The one-dimensional soft-Coulomb model of [He–H–H–H–H]³⁺

Three electrons on a continuous line repel by w(r) = 1/√(r² + 1), in atomic units. Fixed nuclei of charges 2, 1, 1, 1 and 1 at x = −5, −2.5, 0, 2.5 and 5 attract each with v(x) = −2/√((x + 5)² + 1) − 1/√((x + 2.5)² + 1) − 1/√(x² + 1) − 1/√((x − 2.5)² + 1) − 1/√((x − 5)² + 1). E is the lowest doublet, and E′ the lowest quartet. Nuclear repulsion is not included.

Bounds, including those on v, orbital energies and Onsager's cost, are rounded outwards (lower ones down, upper ones up). Gaps and the percentage recovered come from the printed numbers.

Cutting the line at ±12 with Neumann conditions can only lower E, and v ≥ −0.599 outside. With one, two or three electrons out there, their repulsion dropped and the rest bounded as below, the energy is at least −4.321 − 0.599 = −4.920, −2.402 − 2 × 0.599 = −3.600 or −3 × 0.599 = −1.797. So a lower bound for |x| < 12 holds on the whole line, up to −4.920.

At the nuclei, v(−5) = −2 − 1/√7.25 − 1/√26 − 1/√57.25 − 1/√101 = −2.799, v(−2.5) = −2/√7.25 − 1 − 1/√7.25 − 1/√26 − 1/√57.25 = −2.442, v(0) = −2/√26 − 1/√7.25 − 1 − 1/√7.25 − 1/√26 = −2.331, v(2.5) = −2/√57.25 − 1/√26 − 1/√7.25 − 1 − 1/√7.25 = −2.203 and v(5) = −2/√101 − 1/√57.25 − 1/√26 − 1/√7.25 − 1 = −1.899. Inside the cuts, orbitals 1 to 4 have energies of at least −2.402, −2.149, −1.969, −1.765. Dropping w gives E ≥ −2 × 2.402 − 2.149 = −6.953.

Onsager: w is positive definite, so the three electrons with countercharges 1, 0.7, 0.5, 0.5 and 0.2 at −5, −2.5, 0, 2.5 and 5 have energy ≥ 0, self-terms included. In place of their repulsion, v becomes −1/√((x + 5)² + 1) − 0.3/√((x + 2.5)² + 1) − 0.5/√(x² + 1) − 0.5/√((x − 2.5)² + 1) − 0.8/√((x − 5)² + 1), at a cost of ½(3 + 1² + 0.7² + 0.5² + 0.5² + 0.2²)w(0) + 1.4w(2.5) + 0.95w(5) + 0.64w(7.5) + 0.2w(10) ≤ 3.326. The new levels inside the cuts give E ≥ −2 × 1.096 − 1.061 − 3.326 = −6.579, recovering 35% of w's effect (about 1.07).

A preliminary trial state gives E ≤ −5.87. Bazley's inequality w ≥ P[P(w + c)⁻¹P]⁻¹P − c holds for any projection P and shift c > 0. If P keeps the orbital products with energy under the cutoff −5.87 + 3c, all others stay at or above −5.87, and a finite matrix gives the bound. Projected singly, the pairs in the orbitals (1,1,2), even or odd under exchange, would trade means for harmonic means:
pair | number | ⟨w⟩ | 1/⟨1/(w + 0.1)⟩ − 0.1
(1,1) even | 1 | 0.665 | 0.578
(1,2) odd | 1.5 | 0.363 − 0.073 ≈ 0.290 | 0.254
(1,2) even | 0.5 | 0.363 + 0.073 ≈ 0.436 | 0.322
First order is about −6.953 + 0.665 + 1.5 × 0.290 + 0.5 × 0.436 ≈ −5.635. The cutoff −5.57 keeps 39 doublets and gives −5.886. The best trial state's main configurations in the first eight orbitals have these uncertified weights.
orbitals | energy | in that matrix's lowest state | in the best trial state
(1,1,2) | −2 × 2.402 − 2.149 = −6.953 | 0.4228 | 0.4078
(1,1,3) | −2 × 2.402 − 1.969 = −6.773 | 0.4075 | 0.4013
(1,1,4) | −2 × 2.402 − 1.765 = −6.569 | 0.0693 | 0.0697
(2,2,3) | −2 × 2.149 − 1.969 = −6.267 | 0.0255 | 0.0289
(1,2,4) | −2.402 − 2.149 − 1.765 = −6.316 | 0.0204 | 0.0233
(1,2,3) | −2.402 − 2.149 − 1.969 = −6.520 | 0.0138 | 0.0173
(2,3,3) | −2.149 − 2 × 1.969 = −6.087 | 0.0096 | 0.0110
all others | – | 0.0311 | 0.0407

Rayleigh–Ritz with walls at ±12 gives upper bounds, and gaps are relative to w's effect, 1.07.
c | cutoff | Neumann states | lower | upper | gap | time
0.1 | −5.57 | 39 | −5.8860 | −5.8762 | 0.92% | 30 ms
0.3 | −4.97 | 100 | −5.8824 | −5.8790 | 0.32% | 40 ms
0.7 | −3.77 | 343 | −5.88066 | −5.87982 | 0.079% | 90 ms
1.5 | −1.37 | 1507 | −5.88017 | −5.88003 | 0.013% | 1.2 s
At the fixed cutoff −3.77, c = 0.035 gives −5.88177, c = 0.35 gives −5.88099, c = 0.7 gives −5.88066 and c = 0.77 gives only the omitted states' −3.77 − 3 × 0.77 = −6.08. Altogether −5.88017 ≤ E ≤ −5.88003.

The same method encloses the other state.
state | bound without w (inside the cuts) | main orbitals and weight | lower | upper | minus E
lowest quartet | −6.520 | (1,2,3), 77% | −5.756085 | −5.756061 | [0.123945, 0.124109]

Moving the five nuclei gives:
spacings | nuclear repulsion | that plus E | E′ − E
1.5, 1.5, 1.5, 1.5 | 5w(1.5) + 4w(3) + 3w(4.5) + 2w(6) = 5.0180 | [−2.36114, −2.36043] | [0.38077, 0.38173]
2, 2, 2, 2 | 5w(2) + 4w(4) + 3w(6) + 2w(8) = 3.9475 | [−2.56712, −2.56663] | [0.20724, 0.20785]
2.5, 2.5, 2.5, 2.5 | 5w(2.5) + 4w(5) + 3w(7.5) + 2w(10) = 3.236917 | [−2.64326, −2.64311] | [0.123945, 0.124109]
3, 3, 3, 3 | 5w(3) + 4w(6) + 3w(9) + 2w(12) = 2.7361 | [−2.66668, −2.66596] | [0.08022, 0.08106]
4, 4, 4, 4 | 5w(4) + 4w(8) + 3w(12) + 2w(16) = 2.0827 | [−2.6642, −2.6627] | [0.03918, 0.04078]
So along this path the total has a local minimum between (2.5, 2.5, 2.5, 2.5) and (4, 4, 4, 4).